Hydrogen in a hard sphere with a magnetic field

In atomic units and without spin, H = ½(p + A)² − 1/r, with A = 0.25(−y, x, 0), in the continuum ball r < 4, with ψ = 0 at its wall. Enclose E, the lowest level with L_z = −1 and odd parity in z. Levels are counted within that sector.

Bounds are rounded outwards (lower ones and floors down, upper ones up). Gaps come from the printed numbers.

Split off U = 0.03125(x² + y²), which is at least 0 in the ball. The rest, including 0.25L_z, separates, and local energies bound its first levels:
level | orbital | at least
1 | 3d | 0.3713
2 | 5g | 1.4799
3 | 4d | 1.8184

Try f = r²(4 − r)Y(2, −1), where Y(ℓ, m) are normalized spherical harmonics with Condon–Shortley signs.
  (x² + y²)Y(2, −1) = r²[(4/7)Y(2, −1) − (2√6/21)Y(4, −1)], and ⟨r²⟩ = 448/55.
With ⟨½p²⟩ = 9/8 and ⟨1/r⟩ = 3/8, E ≤ 1.125 − 0.375 − 0.25 + 8/55 ≤ 0.6455, and the variance is 0.6355. Temple's bound E ≥ ⟨H⟩ − variance/(ρ − ⟨H⟩) needs a floor ρ under level 2 but above ⟨H⟩, and 1.4799 is one.

To raise it, replace U by sU, so that every level rises with s. A floor ρ for one level then stays valid at larger s. There, each negative root of (H − ρ)v = μ(H − ρ)²v in a basis gives a floor ρ + 1/μ for one of the levels below (Lehmann). With 56 polynomials, and each s chosen beforehand from their Ritz values:
s | floor used | new floors, from level 1 | seconds, given the matrices
1 | 1.8184 for level 3 | 0.4854, 1.6084 | 0.003
With ρ = 1.6084 as the floor for level 2, the single function f gives about 0.64545 − 0.6355/0.9630, so E ≥ −0.02. Four orthogonal functions, each normalized, do better:
function | row of H | row of H² | coefficient
r²(4 − r)Y(2, −1) | 0.6455, 0.5502, −0.0632, 0 | 1.0521, 3.1920, −0.1955, −0.1227 | 100
r²(4 − r)(r − 14/5)Y(2, −1) | 0.5502, 2.4325, −0.0392, −0.0485 | 3.1920, 13.0370, −0.2897, −0.5063 | −23
r⁴(4 − r)Y(4, −1) | −0.0632, −0.0392, 2.0258, 1.1874 | −0.1955, −0.2897, 7.6844, 16.8405 | 7
r⁴(4 − r)(r − 22/7)Y(4, −1) | 0, −0.0485, 1.1874, 5.1124 | −0.1227, −0.5063, 16.8405, 59.9440 | −2
That mixture has ⟨H⟩ ≈ 5217.0195/10582 ≈ 0.4930, ⟨H²⟩ ≈ 2701.2344/10582 ≈ 0.2553 and variance 0.0123, so 0.481 ≤ E ≤ 0.493.

Lehmann's lower bound is Temple's for the best mixture. Here it and Ritz's upper bound use polynomials in r, x, y and z that vanish at the wall, and Δ ≈ 1.12 is the distance to level 2.
degree | functions | Lehmann from 1.4799 | Lehmann from 1.6084 | Ritz | gap/Δ | seconds, given the matrices
3 | 1 | −0.12 | −0.02 | 0.65 | 0.60 | 0.003
4 | 2 | 0.4800 | 0.4816 | 0.4897 | 0.0072 | 0.003
5 | 4 | 0.4837 | 0.4842 | 0.4865 | 0.0021 | 0.004
6 | 6 | 0.48524 | 0.48531 | 0.48548 | 1.5e-4 | 0.004
7 | 9 | 0.485437 | 0.4854464 | 0.4854508 | 3.9e-6 | 0.003
9 | 16 | 0.485448660 | 0.485448664 | 0.485448676 | 1.1e-8 | 0.004

The best function has ⟨x² + y²⟩ ≈ 3.53 (f has 4.65), and its largest weights are 0.9979 on Y(2, −1), 0.0020 on Y(4, −1) and 1.4e-6 on Y(6, −1) (uncertified).

Scaling the applied field:
factor | steps in s | level 2's floor before | after | lower | upper
0.1 | 0 | 1.7049 | 1.7049 | 0.597535 | 0.597537
0.3 | 0 | 1.6549 | 1.6549 | 0.556954 | 0.556955
0.7 | 0 | 1.5549 | 1.5549 | 0.503254 | 0.503255
1 | 1 | 1.4799 | 1.6084 | 0.485448 | 0.485449
1.3 | 1 | 1.4049 | 1.6155 | 0.484750 | 0.484751